Ground-state bootstrap of a pair of quartic oscillators

On the whole of ℝ², with ħ = 1, H = ½(p_x² + p_y²) + V and
  V = 0.5(x⁴ + y⁴) + xy.
Bound the ground energy E₀ on both sides.

Bounds, including derived ones, are rounded outwards (lower ones down, upper ones up). Widths, growth factors and percentages come from the printed numbers, and keep two significant digits.

Expanded, V = 0.5x⁴ + 0.5y⁴ + xy. The ground state is invariant under (x, y) → (−x, −y) and (x, y) → (y, x). The partial derivatives of V are
  V_x = 2x³ + y
  V_y = 2y³ + x
Stationarity, ⟨[H, O]⟩ = 0, gives
  O = xp_x: ⟨p_x²⟩ = 2⟨x⁴⟩ + ⟨xy⟩
So E₀ = ⟨ε⟩, with ε = 1.5x⁴ + 1.5y⁴ + 2xy.

Every state has ⟨O†O⟩ ≥ 0, and the ground state also has ⟨O†[H, O]⟩ ≥ 0, as O cannot lower its energy. For O = ∂_x + W, with a polynomial W, these are ⟨P⟩ ≥ 0 and ⟨N⟩ ≥ 0, where
  P = xV_x + W² − W_x, N = ½V_xx − 2WV_x + 0.5|∇W|², and likewise in the other variables.

From below:
  O = ∂_x + x + 0.5y: P₁ = 2x⁴ + x² + 2xy + 0.25y² − 1
  O = ∂_y + 0.5x + y: P₂ = 2y⁴ + 0.25x² + 2xy + y² − 1
  ε − 0.5P₁ − 0.5P₂ = 0.5x⁴ + 0.5y⁴ − 0.625x² − 0.625y² + 1
This equals 0.6 + vᵀGv, where the positive pivots of G's Gaussian elimination show that it is a sum of squares:
  v = (y², x², 1), G = [0.5, 0, −0.3125; 0, 0.5, −0.3125; −0.3125, −0.3125, 0.4], pivots ≈ 0.50, 0.50, 0.0094
Hence E₀ ≥ 0.6.

From above:
  O = ∂_x + 2.3x + 0.1y: N₃ = −9.2x⁴ − 0.4x³y + 3x² − 4.6xy − 0.2y² + 2.65
  O = ∂_y + 0.1x + 2.3y: N₄ = −0.4xy³ − 9.2y⁴ − 0.2x² − 4.6xy + 3y² + 2.65
  −ε − 0.2N₃ − 0.2N₄ = 0.34x⁴ + 0.08x³y + 0.08xy³ + 0.34y⁴ − 0.56x² − 0.16xy − 0.56y² − 1.06
This equals −1.57 + vᵀGv:
  v = (y², xy, x², 1), G = [0.34, 0.04, −0.01, −0.28; 0.04, 0.02, 0.04, −0.08; −0.01, 0.04, 0.34, −0.28; −0.28, −0.08, −0.28, 0.51], pivots ≈ 0.34, 0.015, 0.23, 0.021
Hence E₀ ≤ 1.57.

Give weight 1 to x and y and weight 2 to each momentum. Both conditions, for all O up to a total weight, and stationarity, for products of two such O, form a semidefinite program in the moments. Its least and greatest ⟨H⟩ bound E₀, and its duals are checked exactly. The width between the bounds is relative to the zero-point energy, E₀ − min V ≈ 1.26.

constraints | free moments | lower | upper | width | seconds
⟨V⟩ with position moments only | 5 | −0.2501 | none | — | 0.02
weight 2, without ⟨O†[H, O]⟩ ≥ 0 | 5 | 0.60 | none | — | 0.03
weight 2 (8 operators) | 5 | 0.60 | 1.52 | 0.73 | 0.05
weight 3 (16 operators) | 10 | 1.0053 | 1.066 | 0.048 | 0.07
weight 4 (30 operators) | 16 | 1.010235 | 1.0114 | 9.2×10⁻⁴ | 0.1
weight 5 (50 operators) | 25 | 1.01026735 | 1.0102703 | 2.3×10⁻⁶ | 0.3
weight 6 (80 operators) | 35 | 1.01026744 | 1.01026747 | 2.4×10⁻⁸ | 0.7

Trial states give E₀ ≤ 1.061 (Hartree product) and E₀ ≤ 1.01026746 (44 oscillator states a variable). The bootstrap's upper bound passes the first at weight 4.

With constraints left out at weight 4, each bound's distance from the opposite end of the best interval, [1.01026744, 1.01026746], grows by the factor in brackets:

restriction | lower | upper
momenta appear in no product | 1.000 (×320) | 1.44 (×380)
no product of two momenta | 1.01000 (×8.2) | 1.0117 (×1.3)
no O above weight 2 mixes variables | 1.00987 (×12) | 1.0145 (×3.7)
⟨O†O⟩ only without momenta | 0.77 (×7400) | 1.13 (×110)
⟨O†[H, O]⟩ ≥ 0 only to weight 3, stationarity kept | 1.0053 (×150) | 1.066 (×49)

The same constraints bound other means. The further columns are uncertified.

mean of | certified at weight 4 | a loose optimum at weight 2, without ⟨O†[H, O]⟩ ≥ 0 | Hartree product state
x² | [0.3908, 0.3925] | 0.64 | 0.36
xy | [−0.1057, −0.1039] | −0.31 | 0 within 10⁻⁴
x⁴ | [0.4062, 0.4074] | 0.41 | 0.35
p_x² | [0.70845, 0.70928] | 0.51 | 0.71

The covariance of x and y is in [−0.1057, −0.1039], so they are anticorrelated. A Gaussian with variances 0.35 and 0.35 gives E₀ ≤ 1.0818, above the best upper bound by 5.7% of the zero-point energy. The harmonic approximation min V + ½Σω, with min V ≈ −0.25 and ω ≈ 1.41, 2, gives 1.455, which is provably too high.